Fermions at fillings 2/7, 4/9 and 2/3 of the lowest Landau level, with V₁ = 1, V₃ = 0.2 and V₇ = 0.1

Spin-polarized fermions on the infinite plane are confined to the lowest Landau level, with ν particles per flux quantum. A pair with relative angular momentum m costs Vₘ, with V₁ = 1, V₃ = 0.2 and V₇ = 0.1, and all others zero. We bound e, the least energy per particle, in this projected model.

Bounds are rounded outwards: lower ones down, and upper ones (the trial states' energies) up. Gaps and percentages come from the printed numbers.

The guiding centres Rⱼ have a structure factor s = ⟨|Σⱼ exp(ik·Rⱼ)|²⟩/N ≥ 0, averaged over angles and without the mean density's peak. Write x = k² and [f] = ∫s f exp(−x/2) dx. A particle has on average aₘ = 2ν − 2(−1)ᵐ + [Lₘ] ≥ 0 partners of relative angular momentum m, with Laguerre's Lₘ(x). The statistics make aₘ = 0 for even m. Pairs of holes can't be negative in number either, so aₘ ≥ 8 − 4/ν for odd m. With U = L₁ + 0.2L₃ + 0.1L₇ = 13/10 − (23/10)x + (27/20)x² − (37/60)x³ + (7/48)x⁴ − (7/400)x⁵ + (7/7200)x⁶ − (1/50400)x⁷, e = ½ΣVₘaₘ = 1.3ν + 1.3 + [U]/2. Since s ≥ 0, any W ≤ U has [W] ≤ [U]. A certificate is a W whose moment the constraints bound from below. Interval arithmetic proves each inequality for all x > 0.

Those are the pair constraints. For three-fermion operators O, ⟨O†O + OO†⟩ ≥ 0 gives matrix conditions on the same unknowns. T2 is for a pair with odd m and a hole with angular momentum j about it, up to some m + j. Its diagonal is aₘ/4 + [ψ] ≥ 1, where ψ = 2(i!/(i + l)!) xˡ Lᵢ⁽ˡ⁾(x)² exp(−x/2), i = min(m, j) and l = |m − j|. T1 is for three particles, up to some total angular momentum, and starts with 3a₁ + a₃ ≥ 16 − 16/(3ν).

ν = 2/7. No short certificate was found that gains much.

ν = 4/9. Take W = U.

So [W] = −133/45 + 0.4a₁ + 0.1a₇ + 0.2(3a₁ + a₃ − 4), and e ≥ 169/90 − 133/90 = 0.4.

ν = 2/3. Use T2 for m = 1 and j = 2, with ψ = x(2 − x)² exp(−x/2). The optimum with pair constraints alone violates it, with a₁/4 + [ψ] = 0.976.
W = −0.726L₀ + 0.71075L₁ − 0.38L₂ − 0.062L₄ + 0.009L₆ + 0.104L₇ + 0.363ψ = −0.34425 − 0.48475x + 1.567x²/2 − 3.572x³/6 + 3.713x⁴/24 − 2.238x⁵/120 + 0.737x⁶/720 − 0.104x⁷/5040 + 0.363ψ ≤ U

x | 0.5 | 1 | 2.1 | 3.6 | 7 | 9.6 | 15
U | 0.419 | −0.137 | −1.086 | −2.382 | −6.103 | −18.31 | −32.80
W | −0.138 | −0.284 | −1.087 | −2.383 | −6.190 | −18.33 | −36.40

So [W] = −1.6775 + 0.62(a₁ − 2) + 0.104(a₇ − 2) + 0.363(a₁/4 + [ψ] − 1), and e ≥ 13/6 − 0.83875 = 3187/2400.

Upper bounds come from Hartree–Fock states. Uniform occupation gives 2νΣVₘ, and each density wave adds its direct energy less its exchange. Laughlin's 1/p state has aₘ = 0 for m < p, so its energy is at most the largest that the constraints then allow. Five crystals that converged poorly, and one with nearly the same aₘ as another, are left out.

State | ν = 2/7 | ν = 4/9 | ν = 2/3
uniform occupation | 0.743 | 1.156 | 1.734
stripes | 0.338 (period 3.9) | 0.781 (period 3.7) | 1.529 (period 3.9)
triangular Wigner crystal | 0.244 | 0.713 | 1.479 (of holes)
Laughlin fluid | 0.466 (1/3 with quasiholes) | – | –
triangular crystal of 2-particle bubbles | – | 0.864 | 1.618 (of holes)
triangular crystal of 3-particle bubbles | – | 1.002 | –
domains of Laughlin's 1/3 and 2/3 | – | 1.000 | 1.533

Optimized lower bounds follow, first from the pair constraints up to a given m, and last with one group of them left out.

Constraints | ν = 2/7 | ν = 4/9 | ν = 2/3 | Time
m ≤ 7 | 0 | 0.324 | 1.299 | 0.03 s
m ≤ 11 | 0 | 0.338 | 1.315 | 0.04 s
m ≤ 15 | 0 | 0.338 | 1.325 | 0.07 s
m ≤ 19 | 0 | 0.339 | 1.326 | 0.09 s
pairs and T1 to 15 | 0 | 0.425 | 1.326 | 0.2 s
pairs and T2 to 4 | 0 | 0.361 | 1.330 | 0.09 s
pairs and T2 to 10 | 0.053 | 0.495 | 1.375 | 0.3 s
pairs and T1 to 15 and T2 to 16 | 0.066 | 0.521 | 1.386 | 1.2 s
m ≤ 19 without aₘ ≥ 0 | −0.391 | 0.274 | 1.326 | –
m ≤ 19 without hole pairs | – | – | 1.204 | –

With gaps relative to the best trial energy:
At ν = 2/7, 0.066 ≤ e ≤ 0.244 (73%); T1 and T2 close 27% of the gap that pairs leave.
At ν = 4/9, 0.521 ≤ e ≤ 0.713 (27%); T1 and T2 close 49% of the gap that pairs leave.
At ν = 2/3, 1.386 ≤ e ≤ 1.479 (6.3%); T1 and T2 close 39% of the gap that pairs leave.

The first amplitudes at the relaxations' optima are uncertified, and 0 means under 0.0005. They're left out for ν = 2/7.

m | 1 | 3 | 5 | 7
ν = 4/9: aₘ with pair constraints | 0 | 3.39 | 3.17 | 0
with T1 and T2 | 0.36 | 3.10 | 1.94 | 0.64
in the best trial state | 0.83 | 2.32 | 2.05 | 1.29
ν = 2/3: aₘ with pair constraints | 2.00 | 2.26 | 4.46 | 2.00
with T1 and T2 | 2.00 | 2.79 | 3.33 | 2.15
in the best trial state | 2.14 | 2.70 | 3.04 | 2.76